Slicing a valley into transverse oscillators

(a) A particle in two dimensions has H = −∇² + V with V = 2x⁴ − x²/2 + (2x² + 1/2)²y² (ħ²/2m = 1). E₀ is its lowest energy. Bound E₀ from below by solving for y at fixed x, and from above by a trial state.
(b) As in (a), with V = 2x⁴ − x² + (2x² + 1/2)²y².
(c) As in (a), with V = 2x⁴ − 2x² + (2x² + 1/2)²y².

Bounds are rounded outwards (lower ones down, upper ones up). Gaps and percentages come from the rounded numbers as printed.

(a) At fixed x the y oscillator has energy at least 2x² + 1/2. So E₀ is at least the lowest level of a particle on the line, for which now V = 2x⁴ + 3x²/2 + 1/2. Its ground state is even, so work on x > 0. For real W(x), integrating ‖ψ′ + Wψ‖² by parts gives H = A†A + U, with A = d/dx + W and U = V + W′ − W² (W(0) = 0 leaves no boundary term). As A†A ≥ 0, E₀ ≥ inf U, and a number lies under U if the difference can be written with no negative term.

With W = ax, U = 2x⁴ + (3/2 − a²)x² + a + 1/2, and inf U is largest near a = 1.65. For W = 3x/2,
  W′ = 3/2 and W² = 9x²/4
  U = 2x⁴ − 3x²/4 + 2
  U − 77/40 = 2x⁴ − 3x²/4 + 3/40 = 2(x² − 3/16)² + 3/640 ≥ 0
so E₀ ≥ 77/40 > 1.92.

With W = bx² + ax, U = (2 − b²)x⁴ − 2abx³ + (3/2 − a²)x² + 2bx + a + 1/2, and inf U is largest near a = 1.62 and b = 0.382. For W = 2x²/5 + 8x/5,
  W′ = 4x/5 + 8/5 and W² = 4x⁴/25 + 32x³/25 + 64x²/25
  U = 46x⁴/25 − 32x³/25 − 53x²/50 + 4x/5 + 21/10
  U − 21/10 = 46x⁴/25 − 32x³/25 − 53x²/50 + 4x/5 = x(x − 2/3)²(46x/25 + 197/240) + (141/400)x(x − 10/9)² ≥ 0
so E₀ ≥ 21/10 = 2.1.

Upper bound, in the plane. Under ψ², let x and y be independent Gaussians with variances α and β, and means 0. The Gaussian has ⟨H⟩ = 1/(4α) + 1/(4β) + 6α² − α/2 + β(12α² + 2α + 1/4), and α = 1/5 and β = 2/5 give E₀ ≤ 5/4 + 5/8 + 7/50 + 113/250 = 2467/1000 < 2.47.

So 2.10 ≤ E₀ ≤ 2.47, a gap of 16% of the zero-point energy (2.37). Numerically (uncertified) E₀ ≈ 2.335. On the same scale the lower bounds 1.92 and 2.10 miss it by 18% and 9.9%, and the upper by 5.7%. The problem on the line has its level near 2.233, so slicing causes 43% of the best lower bound's miss.

(b) At fixed x the y oscillator has energy at least 2x² + 1/2. So E₀ is at least the lowest level of a particle on the line, for which now V = 2x⁴ + x² + 1/2.

With W = ax, U = 2x⁴ + (1 − a²)x² + a + 1/2, and inf U is largest near a = 1.52. For W = 3x/2,
  W′ = 3/2 and W² = 9x²/4
  U = 2x⁴ − 5x²/4 + 2
  U − 9/5 = 2x⁴ − 5x²/4 + 1/5 = 2(x² − 5/16)² + 3/640 ≥ 0
so E₀ ≥ 9/5 = 1.8.

With W = bx² + ax, U = (2 − b²)x⁴ − 2abx³ + (1 − a²)x² + 2bx + a + 1/2, and inf U is largest near a = 1.49 and b = 0.416. For W = x²/3 + 3x/2,
  W′ = 2x/3 + 3/2 and W² = x⁴/9 + x³ + 9x²/4
  U = 17x⁴/9 − x³ − 5x²/4 + 2x/3 + 2
  U − 39/20 = 17x⁴/9 − x³ − 5x²/4 + 2x/3 + 1/20 = (x − 7/10)²(17x²/9 + 74x/45 + 5/49) + 181x²/7350 + 59x/15750 ≥ 0
so E₀ ≥ 39/20 = 1.95.

Upper bound, in the plane. The Gaussian has ⟨H⟩ = 1/(4α) + 1/(4β) + 6α² − α + β(12α² + 2α + 1/4), and α = 1/4 and β = 3/8 give E₀ ≤ 1 + 2/3 + 1/8 + 9/16 = 113/48 < 2.36.

So 1.95 ≤ E₀ ≤ 2.36, a gap of 18% of the zero-point energy (2.34). Numerically (uncertified) E₀ ≈ 2.213. On the same scale the lower bounds 1.80 and 1.95 miss it by 18% and 11%, and the upper by 6.3%. The problem on the line has its level near 2.108, so slicing causes 40% of the best lower bound's miss.

(c) At fixed x the y oscillator has energy at least 2x² + 1/2. So E₀ is at least the lowest level of a particle on the line, for which now V = 2x⁴ + 1/2.

With W = ax, U = 2x⁴ − a²x² + a + 1/2, and inf U is largest near a = 1.26. For W = x,
  W′ = 1 and W² = x²
  U = 2x⁴ − x² + 3/2
  U − 11/8 = 2x⁴ − x² + 1/8 = 2(x² − 1/4)² ≥ 0
so E₀ ≥ 11/8 > 1.37.

With W = bx² + ax, U = (2 − b²)x⁴ − 2abx³ − a²x² + 2bx + a + 1/2, and inf U is largest near a = 1.19 and b = 0.500. For W = 2x²/5 + 6x/5,
  W′ = 4x/5 + 6/5 and W² = 4x⁴/25 + 24x³/25 + 36x²/25
  U = 46x⁴/25 − 24x³/25 − 36x²/25 + 4x/5 + 17/10
  U − 49/30 = (x − 3/4)²(46x²/25 + 9x/5 + 57/520) + (3/26)(x − 5/24)² ≥ 0
so E₀ ≥ 49/30 > 1.63.

Upper bound, in the plane. The Gaussian has ⟨H⟩ = 1/(4α) + 1/(4β) + 6α² − 2α + β(12α² + 2α + 1/4), and α = 1/4 and β = 1/2 give E₀ ≤ 1 + 1/2 − 1/8 + 3/4 = 17/8 < 2.13.

So 1.63 ≤ E₀ ≤ 2.13, a gap of 20% of the zero-point energy (2.45). Numerically (uncertified) E₀ ≈ 1.950. On the same scale the lower bounds 1.37 and 1.63 miss it by 24% and 13%, and the upper by 7.3%. The problem on the line has its level near 1.836, so slicing causes 36% of the best lower bound's miss.